A lower bound from overlapping impurity models for the dianion of dibenz[a,h]anthracene in the Hubbard model

The neutral parent is C₂₂H₁₄, with the SMILES c1ccc2c(c1)ccc1cc3c(ccc4ccccc43)cc12. Its 22 carbons, numbered in that order, have one π orbital each, and the 26 bonds are 1–2–3–4–5–6, 7–8–…–20, 21–22, 1–6, 4–22, 5–7, 9–22, 11–20, 12–21 and 15–20. The Hamiltonian is H = −t Σ hᵢⱼ + U Σ nᵢ↑nᵢ↓, where hᵢⱼ = Σσ (c†ᵢσ cⱼσ + h.c.) hops along a bond. Here t = 1 and U = 4, so energies are in units of t.

We bound E₀, the lowest energy of this finite lattice model with 24 π electrons, by writing H as small impurity models plus free electrons.

Bounds are rounded outwards (lower ones down, upper ones up). Gaps and their percentages come from the printed numbers.

The Hückel levels are ±2.521, ±2.306, ±1.929, ±1.659, ±1.414 (twice), ±1.183, ±1.070, ±0.787, ±0.684 and ±0.473, so 24 free electrons close a shell below a gap of 0.211. The best determinant found, which breaks spin symmetry with |n↑ − n↓| up to 0.76, gives −5.628 and a matrix-product state of bond dimension 320 gives E₀ ≤ −8.872. The difference, 3.244, serves as the correlation energy.

Let P be the spin-summed density matrix of free electrons at a temperature τ. For τ = 1, the best of seven tried for single atoms, the chemical potential is 0.29 and the occupations, each rounded from its full value, are 1.89, 1.86, 1.80, 1.75, 1.69 (×2), 1.63, 1.59, 1.49, 1.45, 1.36, 0.91, 0.80, 0.75, 0.63, 0.58, 0.49 (×2), 0.40, 0.32, 0.23 and 0.19. In P, atom i is tied to just one other orbital, its bath fᵢ ∝ Σ Pᵢⱼcⱼ over j ≠ i. Since 4n↑n↓ = 2(n − 1)² + 2(n − 1), we take from H, for each atom, the two-orbital piece 2(nᵢ − 1)² − vΣσ(c†ᵢσfᵢσ + h.c.) + a(nᵢ − 1) + b(Σσ f†ᵢσfᵢσ − 1), with fᵢ normalized. What remains has no interaction, and the lowest energies of all the parts add up to a lower bound, although the fᵢ overlap. A piece's lowest energy is taken over all electron numbers. Below, fᵢ is row i of 100P, rounded and without its smallest entries, for the first of the equivalent atoms; v, a and b are tuned; and the slack is the piece's mean in the symmetry-averaged trial state less its bound.

atoms | fᵢ ∝ | v | a | b | energy ≥ | slack
1, 17 | 40c₂ + 40c₆ − 5c₄ − 2c₃ − 2c₅ − 2c₇ | 0.58 | −0.92 | −0.34 | −0.5553 | 0.118
2, 18 | 40c₁ + 40c₃ − 5c₅ − 2c₄ − 2c₆ − 2c₂₂ | 0.6 | −0.93 | −0.37 | −0.5873 | 0.123
3, 19 | 40c₂ + 38c₄ − 5c₆ − 2c₁ − 2c₇ − 2c₉ − 2c₂₁ − 2c₂₂ | 0.59 | −0.99 | −0.35 | −0.5761 | 0.128
4, 20 | 38c₃ + 36c₅ + 36c₂₂ − 5c₁ − 4c₈ − 2c₂ − 2c₁₀ − 2c₁₂ − 2c₂₁ | 0.67 | −0.95 | −0.39 | −0.6961 | 0.154
5, 15 | 38c₆ + 38c₇ + 36c₄ − 5c₂ − 4c₉ − 2c₁ − 2c₈ − 2c₂₁ | 0.72 | −0.9 | −0.36 | −0.7763 | 0.153
6, 16 | 40c₁ + 38c₅ − 5c₃ − 2c₂ − 2c₇ − 2c₈ − 2c₂₂ | 0.6 | −0.98 | −0.37 | −0.5932 | 0.137
7, 14 | 41c₈ + 38c₅ − 4c₂₂ − 2c₁ − 2c₃ − 2c₆ − 2c₉ − 2c₁₀ | 0.55 | −0.98 | −0.32 | −0.5169 | 0.134
8, 13 | 41c₇ + 38c₉ − 4c₄ − 2c₅ − 2c₆ − 2c₁₀ − 2c₁₁ − 2c₂₁ | 0.59 | −1 | −0.36 | −0.5803 | 0.139
9, 12 | 38c₈ + 38c₁₀ + 36c₂₂ − 4c₅ − 4c₁₂ − 2c₃ − 2c₇ − 2c₂₀ | 0.69 | −0.94 | −0.4 | −0.7269 | 0.147
10, 21 | 38c₉ + 38c₁₁ − 5c₂₁ − 2c₄ − 2c₇ − 2c₈ − 2c₁₃ − 2c₁₅ − 2c₁₉ − 2c₂₀ | 0.54 | −1.04 | −0.31 | −0.5086 | 0.139
11, 22 | 38c₁₀ + 36c₁₂ + 36c₂₀ − 4c₁₄ − 4c₂₂ − 2c₈ − 2c₁₆ − 2c₁₈ − 2c₁₉ | 0.66 | −1 | −0.42 | −0.6817 | 0.146

The 22 pieces add up to at least −13.5974. H's one-body matrix less theirs has eigenvalues e = 0.787, 0.902, 1.082, 1.088, 1.096, 1.104, 1.114, 1.135, 1.167, 1.175, 1.176 (twice), 1.180 (twice), 1.276, 1.330, 1.509, 1.524, 1.696, 1.897, 2.199 and 2.447, and the remainder is Σ e(n − 1) over those orbitals, plus (U/2)(24 − 22) = 4. With 24 electrons Σ e(n − 1) is at least −3.236, so E₀ ≥ 4 − 3.236 − 13.5974 = −12.8334. The 22 pieces' slacks add up to 3.036, which is 77% of the 3.9614 between this and the upper bound. The pieces take so much hopping that the gap at the Fermi level shrinks from 0.211 to almost nothing in the remainder.

With P unrounded, τ sets how far the baths reach. A piece can also be a bond with its baths (orthogonalized to it and each other), any one-body terms and tuned shares of U. Each bound is found and verified in about 0.3 s for atoms and 1.9 s for bonds, and gaps are shares of the correlation energy.

τ | neighbours' share of Σ Pᵢⱼ², i ≠ j | E₀ ≥ from 22 atoms | gap | E₀ ≥ from 26 bonds | gap
0.1 | 87% | −14.852 | 184% | −12.477 | 111%
0.2 | 89% | −14.294 | 167% | −12.102 | 100%
0.3 | 91% | −14.114 | 162% | −11.875 | 93%
0.5 | 95% | −13.431 | 141% | −11.349 | 76%
0.7 | 97% | −12.967 | 126% | −11.021 | 66%
1 | 99% | −12.798 | 121% | −10.828 | 60%
2 | 99.8% | −13.077 | 130% | −11.130 | 70%

Without baths, the bounds and gaps are −21.934 (403%) for atoms, −18.027 (282%) for bonds, −13.888 (155%) for triples and −12.009 (97%) for connected sets of four. At best, −10.828 ≤ E₀ ≤ −8.872. At other U, the best of those temperatures give:

U | best determinant | E₀ ≤ | τ | E₀ ≥ from atoms | gap | τ | E₀ ≥ from bonds | gap
0.5 | −26.643 | −26.726 | 0.2 | −27.103 | 454% | 0.1 | −26.930 | 246%
1 | −23.357 | −23.689 | 0.3 | −24.533 | 254% | 0.3 | −24.174 | 146%
2 | −16.807 | −18.117 | 0.7 | −20.116 | 153% | 0.5 | −19.189 | 82%
8 | 7.598 | 4.307 | 2 | −1.543 | 178% | 2 | 1.261 | 93%